From D towards DQG, one inequality at a time: NaBr, (4e, 4o)

The bond length is set to 2.50 Å. H is the Coulomb Hamiltonian of 4 electrons in the 4 natural orbitals of a ¹A₁ CASSCF/cc-pVDZ solution, with 21 inner orbitals (12 a₁, 1 a₂, 4 b₁, 4 b₂) kept full. This finite model is defined by its integrals in double precision, and its lower bounds say nothing about the continuum.

Orbitals (C2v labels; outer means beyond the valence shells):
1 (b₁), 2 (b₂): Br 4pπ
3 (b₁), 4 (b₂): outer π

The determinant Φ with occupations |2200⟩ lies at −2734.3229 hartree. E is H's lowest singlet eigenvalue, in millihartree (mEh) from there, and −E will be called the correlation energy. Starting from the D lower bound, how much does each short violated inequality of type Q or G buy?

Energy bounds are rounded outwards (lower ones down, upper ones up). The gaps and percentages that follow come from the printed numbers.

⟨H⟩ is linear in the one- and two-electron density matrices (the moments), so its minimum under conditions that every state obeys is a lower bound, here certified in interval arithmetic. The minimizing moments are called the optimum. With annihilators a, occupations n = a†a and their total N, ⟨B†B⟩ ≥ 0 for any linear combination B of monomials aa (D), a†a† (Q) or a†a (G). The moments are spin-invariant, and obey the sum rules ⟨X(N − 4)⟩ = ⟨XS_z⟩ = 0 for X = 1 or a†a.

Full CI (12 ¹A₁ functions) gives a state Ψ with the leading weights |2200⟩ 0.991, |1111⟩ 0.0038, |0220⟩ 0.0025, |2002⟩ 0.0025 and occupations 1.991, 1.991, 0.009, 0.009. Ψ proves E ≤ −12.9433 and is numerically exact, so a lower bound's gap to that is its own slack. D gives E ≥ −84.2, a gap of 551% of the correlation energy, and DQG gives E ≥ −13.0270 (0.65%, in 0.02 s). Each step below finds a few monomials that expose a violation in the last optimum, imposes the condition on all their combinations (a small block of its matrix), and minimizes again. Progress is given as a share of the way from D to DQG. Moments are uncertified, and those of the D optimum include the occupations 1.974, 1.974, 0.026, 0.026.

Step 1. The optimum violates G on orbitals 1, 2 [Br 4pπ]. Take B₁ = a†₁↑a₂↑ and B₂ = a†₂↓a₁↓.
rounded mean of | Ψ | D
B₁†B₁ = (1−n₁↑)n₂↑ = n₂↑ − n₁↑n₂↑ | 0.004 | 0.000
B₂†B₂ = n₁↓(1−n₂↓) = n₁↓ − n₁↓n₂↓ | 0.004 | 0.000
B₁†B₂ = a†₂↑a₁↑a†₂↓a₁↓ = a†₂↑a†₂↓a₁↓a₁↑ | 0.001 | −0.573
In the last column B₁ has a mean square of about zero, which by Cauchy–Schwarz leaves no room for such a cross term. For B = B₁ + B₂, ⟨B†B⟩ = 0.000 + 0.000 − 2×0.573 = −1.146, against 0.010 in Ψ. Then E ≥ −84.2, with no visible gain.

Step 2. The optimum violates G on orbitals 1, 2 [Br 4pπ]. For B = a†₁↑a₂↓, B†B = (1−n₁↑)n₂↓ = n₂↓ − n₁↑n₂↓ has the mean 0.003 in Ψ, but −0.987 in that optimum. Then E ≥ −40.3, up by 43.9, and 62% of the way.

Step 3. The optimum violates G on orbitals 1, 2 [Br 4pπ] and 3, 4 [outer π]. Take B₁ = a†₄↓a₂↓, B₂ = a†₃↑a₁↑ and B₃ = a†₂↑a₄↑.
rounded mean of | Ψ | after step 2
B₁†B₁ = n₂↓(1−n₄↓) = n₂↓ − n₂↓n₄↓ | 0.995 | 0.985
B₂†B₂ = n₁↑(1−n₃↑) = n₁↑ − n₁↑n₃↑ | 0.995 | 0.985
B₃†B₃ = (1−n₂↑)n₄↑ = n₄↑ − n₂↑n₄↑ | 0.004 | 0.015
B₁†B₂ = a†₂↓a₄↓a†₃↑a₁↑ = −a†₂↓a†₃↑a₄↓a₁↑ | −0.003 | 0.000
B₁†B₃ = a†₂↓a₄↓a†₂↑a₄↑ = a†₂↑a†₂↓a₄↓a₄↑ | −0.050 | −0.124
B₂†B₃ = a†₁↑a₃↑a†₂↑a₄↑ = a†₁↑a†₂↑a₄↑a₃↑ | 0.025 | 0.121
For B = B₁ − B₂ + 6B₃, the last column gives ⟨B†B⟩ = 0.985 + 0.985 + 36×0.015 − 2×0.000 − 12×0.124 − 12×0.121 = −0.430, against 1.240 in Ψ. Then E ≥ −31.9, up by 8.4, and 73% of the way.

Step 4. The optimum violates Q on orbitals 1, 2 [Br 4pπ] and 4 [outer π]. Take B₁ = a†₁↑a†₁↓ and B₂ = a†₂↑a†₄↓.
rounded mean of | Ψ | after step 3
B₁†B₁ = (1−n₁↑)(1−n₁↓) = 1 − n₁↑ − n₁↓ + n₁↑n₁↓ | 0.003 | 0.009
B₂†B₂ = (1−n₂↑)(1−n₄↓) = 1 − n₂↑ − n₄↓ + n₂↑n₄↓ | 0.002 | 0.001
B₁†B₂ = a₁↓a₁↑a†₂↑a†₄↓ = a†₂↑a†₄↓a₁↓a₁↑ | 0.000 | −0.032
In the last column the cross term's size exceeds the Cauchy–Schwarz limit √(0.009×0.001) = 0.003. For B = B₁ + B₂, ⟨B†B⟩ = 0.009 + 0.001 − 2×0.032 = −0.054, against 0.005 in Ψ. Then E ≥ −31.7, up by 0.2, and 74% of the way.

Step 5. The optimum violates Q on orbitals 2 [Br 4pπ] and 4 [outer π]. Take B₁ = a†₂↑a†₂↓ and B₂ = a†₂↑a†₄↓.
rounded mean of | Ψ | after step 4
B₁†B₁ = (1−n₂↑)(1−n₂↓) = 1 − n₂↑ − n₂↓ + n₂↑n₂↓ | 0.003 | 0.011
B₂†B₂ = (1−n₂↑)(1−n₄↓) = 1 − n₂↑ − n₄↓ + n₂↑n₄↓ | 0.002 | 0.000
B₁†B₂ = −(1 − n₂↑)a†₄↓a₂↓ | 0.000 | −0.032
In the last column B₂ has a mean square of about zero, which by Cauchy–Schwarz leaves no room for such a cross term. For B = B₁ + B₂, ⟨B†B⟩ = 0.011 + 0.000 − 2×0.032 = −0.053, against 0.005 in Ψ. Then E ≥ −31.5, up by 0.2, and 74% of the way.

Step 6. The optimum violates G on orbitals 3, 4 [outer π]. Take B₁ = a†₃↑a₄↓ and B₂ = a†₄↑a₃↓.
rounded mean of | Ψ | after step 5
B₁†B₁ = (1−n₃↑)n₄↓ = n₄↓ − n₃↑n₄↓ | 0.003 | −0.002
B₂†B₂ = n₃↓(1−n₄↑) = n₃↓ − n₃↓n₄↑ | 0.003 | −0.002
B₁†B₂ = a†₄↓a₃↑a†₄↑a₃↓ = −a†₄↑a†₄↓a₃↓a₃↑ | −0.001 | −0.007
The last column's −0.002 for B₁ is already impossible, and the cross term makes it worse. For B = B₁ + B₂, ⟨B†B⟩ = −0.002 − 0.002 − 2×0.007 = −0.018, against 0.004 in Ψ. Then E ≥ −30.7, up by 0.8, and 75% of the way.

Step 7. The optimum violates G on orbitals 1, 2 [Br 4pπ] and 3, 4 [outer π]. Take B₁ = a†₃↑a₂↓ and B₂ = a†₁↑a₄↓.
rounded mean of | Ψ | after step 6
B₁†B₁ = n₂↓(1−n₃↑) = n₂↓ − n₂↓n₃↑ | 0.992 | 0.986
B₂†B₂ = (1−n₁↑)n₄↓ = n₄↓ − n₁↑n₄↓ | 0.001 | 0.004
B₁†B₂ = a†₂↓a₃↑a†₁↑a₄↓ = −a†₁↑a†₂↓a₄↓a₃↑ | −0.034 | −0.108
For B = B₁ + 7B₂, the last column gives ⟨B†B⟩ = 0.986 + 49×0.004 − 14×0.108 = −0.330, against 0.565 in Ψ. Then E ≥ −29.8, up by 0.9, and 76% of the way.

Step 8. The optimum violates G on orbitals 1, 2 [Br 4pπ] and 3, 4 [outer π]. Take B₁ = a†₃↓a₁↓, B₂ = a†₂↑a₄↑ and B₃ = a†₁↑a₃↑.
rounded mean of | Ψ | after step 7
B₁†B₁ = n₁↓(1−n₃↓) = n₁↓ − n₁↓n₃↓ | 0.995 | 0.989
B₂†B₂ = (1−n₂↑)n₄↑ = n₄↑ − n₂↑n₄↑ | 0.004 | 0.012
B₃†B₃ = (1−n₁↑)n₃↑ = n₃↑ − n₁↑n₃↑ | 0.004 | 0.011
B₁†B₂ = a†₁↓a₃↓a†₂↑a₄↑ = a†₁↓a†₂↑a₄↑a₃↓ | 0.034 | 0.099
B₁†B₃ = a†₁↓a₃↓a†₁↑a₃↑ = a†₁↑a†₁↓a₃↓a₃↑ | −0.050 | −0.098
B₂†B₃ = a†₄↑a₂↑a†₁↑a₃↑ = −a†₁↑a†₄↑a₃↑a₂↑ | −0.003 | 0.004
For B = B₁ − 4B₂ + 4B₃, the last column gives ⟨B†B⟩ = 0.989 + 16×0.012 + 16×0.011 − 8×0.099 − 8×0.098 − 32×0.004 = −0.347, against 0.547 in Ψ. Then E ≥ −27.1, up by 2.7, and 80% of the way.

Step 9. The optimum violates G on orbitals 1, 2 [Br 4pπ] and 3 [outer π]. Take B₁ = a†₂↑a₃↓ and B₂ = a†₁↑a₂↓.
rounded mean of | Ψ | after step 8
B₁†B₁ = (1−n₂↑)n₃↓ = n₃↓ − n₂↑n₃↓ | 0.001 | 0.007
B₂†B₂ = (1−n₁↑)n₂↓ = n₂↓ − n₁↑n₂↓ | 0.003 | 0.000
B₁†B₂ = a†₃↓a₂↑a†₁↑a₂↓ = −a†₁↑a†₃↓a₂↓a₂↑ | 0.000 | −0.018
In the last column B₂ has a mean square of about zero, which by Cauchy–Schwarz leaves no room for such a cross term. For B = B₁ + B₂, ⟨B†B⟩ = 0.007 + 0.000 − 2×0.018 = −0.029, against 0.004 in Ψ. Then E ≥ −27.0, up by 0.1, and 80% of the way.

Step 10. The optimum violates Q on orbitals 1 [Br 4pπ] and 3 [outer π]. Take B₁ = a†₁↑a†₁↓ and B₂ = a†₁↑a†₃↓.
rounded mean of | Ψ | after step 9
B₁†B₁ = (1−n₁↑)(1−n₁↓) = 1 − n₁↑ − n₁↓ + n₁↑n₁↓ | 0.003 | 0.008
B₂†B₂ = (1−n₁↑)(1−n₃↓) = 1 − n₁↑ − n₃↓ + n₁↑n₃↓ | 0.002 | 0.000
B₁†B₂ = −(1 − n₁↑)a†₃↓a₁↓ | 0.000 | 0.012
In the last column B₂ has a mean square of about zero, which by Cauchy–Schwarz leaves no room for such a cross term. For B = B₁ − B₂, ⟨B†B⟩ = 0.008 + 0.000 − 2×0.012 = −0.016, against 0.005 in Ψ. Then E ≥ −26.9, up by 0.1, and 81% of the way.

Some later steps, taken in the same way:
step | type | the block's lowest eigenvalue | E ≥ | of the way | gap over −E
15 | Q | −0.0020 | −22.8 | 86% | 76%
20 | G | −0.0012 | −22.1 | 87% | 71%
30 | G | −0.00022 | −21.8 | 88% | 68%
40 | Q | −0.000034 | −21.7 | 88% | 68%

At step 10, withdrawing the block of step 1, 2, 3, 4, 5, 6, 7, 8, 9 or 10 would cost 44.7, under 0.1, 5.4, 0.4, 0.1, 1.5, 0.7, 2.8, 0.1 or 0.1 mEh. After step 40, the whole matrices still have an eigenvalue of −0.0058 in Q and −0.028 in G.